Certifying the spin gap of the dianion of 1,6-diphenylhexatriene in the Hubbard model

The neutral parent is C₁₈H₁₆, with the SMILES C(=CC=Cc1ccccc1)C=Cc1ccccc1. Its 18 carbons, numbered in that order, have one π orbital each, and the 19 bonds are 1–2–…–10, 11–12–…–18, 1–11, 5–10 and 13–18. The Hamiltonian is H = −t Σ hᵢⱼ + U Σ nᵢ↑nᵢ↓, where hᵢⱼ = Σσ (c†ᵢσ cⱼσ + h.c.) hops along a bond. Here t = 1 and U = 1, so energies are in units of t.

For 20 π electrons in this finite lattice model, E(M) is the lowest energy with Sᶻ = M, that is, with total spin at least M. Is the ground state a singlet, and by what margin?

Bounds are rounded outwards (lower ones down, upper ones up). Gaps and percentages come from the rounded numbers.

The Hückel levels are ±2.170, ±2.144, ±1.784, ±1.481, ±1.218, ±1 (twice), ±0.858 and ±0.311, so 20 free electrons close a shell below a gap of 0.547.

Free electrons have −23.31 at M = 0 and −22.76 at M = 1. With the interaction, matrix-product states of bond dimension 200 give E(0) ≤ −17.997 and E(1) ≤ −17.539.

The trial states suggest Δ = E(1) − E(0) ≈ 0.458, but a positive lower bound on Δ needs a lower bound on E(1) above −17.997. We minimize ⟨H⟩ over moments for which ⟨A†B⟩ is a positive semidefinite matrix, and verify the dual solution in interval arithmetic. The sector enters as ⟨A†Z⟩ = 0 for Z = Σnᵢ − 20 and, for M = 1, the total Sᶻ − 1. Moments are averaged over the eight permutations of the atoms that preserve H. Rung 0 draws A and B from 1, cᵢσ, nᵢ, nᵢ↑nᵢ↓, cᵢ↑cᵢ↓ and the spins Sᵢ, and each later rung adds a family, all together with adjoints, spin-rotated images and i ↔ j.

rung | added | moments | seconds | E(0) ≥ | E(1) ≥ | Δ ≥ | Δ ≤
0 | – | 369 and 670 | 1 | −21.312 | −20.765 | −2.768 | 3.773
1 | nᵢ↓cᵢ↑ on the 18 atoms | 516 and 964 | 1.6 | −18.320 | −17.925 | 0.072 | 0.781
2 | Sᶻᵢcⱼ↑ + S⁻ᵢcⱼ↓ on the 19 bonds | 1029 and 2010 | 7.4 | −18.138 | −17.725 | 0.272 | 0.599
3 | Sᶻᵢcₖ↑ + S⁻ᵢcₖ↓ on the 22 pairs i, k two bonds apart | 1945 and 3956 | 37 | −18.084 | −17.677 | 0.320 | 0.545

Rung 1 is the first to prove Δ > 0, and the last bracket is 49% as wide as the expected gap. So the ground state is a singlet, and these bounds put every other spin at least 0.320 higher. The differences of each rung's two lower bounds, 0.395, 0.413 and 0.407 from rung 1 on, are only estimates. At rung 2, a rotation-invariant mixture with only ⟨S²⟩ ≥ 2 has 1029 moments and gives E(1) ≥ −18.138, a loss of 0.413.

Some uncertified moments at rung 3, beside the symmetry-averaged trial states', are:

moment | M = 0, optimum | M = 0, trial | M = 1, optimum | M = 1, trial
⟨Sᶻ₁⟩ | 0.000 | 0.000 | 0.073 | 0.079
⟨Sᶻ₃⟩ | 0.000 | 0.000 | 0.093 | 0.112
⟨Sᶻ₄⟩ | 0.000 | 0.000 | 0.087 | 0.088
⟨Sᶻ₅⟩ | 0.000 | 0.000 | 0.041 | 0.048
⟨Sᶻ₆⟩ | 0.000 | 0.000 | 0.053 | 0.046
⟨Sᶻ₇⟩ | 0.000 | 0.000 | 0.014 | −0.001
⟨Sᶻ₈⟩ | 0.000 | 0.000 | 0.074 | 0.083
⟨h₁₂⟩ | 1.073 | 1.046 | 1.285 | 1.332
⟨h₁,₁₁⟩ | 1.320 | 1.345 | 1.086 | 1.038
⟨h₃₄⟩ | 1.165 | 1.152 | 1.234 | 1.233
⟨h₄₅⟩ | 1.093 | 1.095 | 1.047 | 1.054
⟨h₅₆⟩ | 1.058 | 1.062 | 1.029 | 1.017
⟨h₆₇⟩ | 1.378 | 1.387 | 1.363 | 1.413
⟨h₇₈⟩ | 1.244 | 1.250 | 1.202 | 1.197

For other values of U the first rungs give these lower bounds on Δ.

U | E(0) ≤ | E(1) ≤ | difference | rung 1 | rung 2
2 | −13.245 | −12.860 | 0.385 | −0.670 | −0.133
4 | −5.292 | −5.026 | 0.266 | −1.917 | −0.883
8 | 6.540 | 6.680 | 0.140 | −2.981 | −1.496
16 | 25.029 | 25.098 | 0.069 | −3.403 | −1.631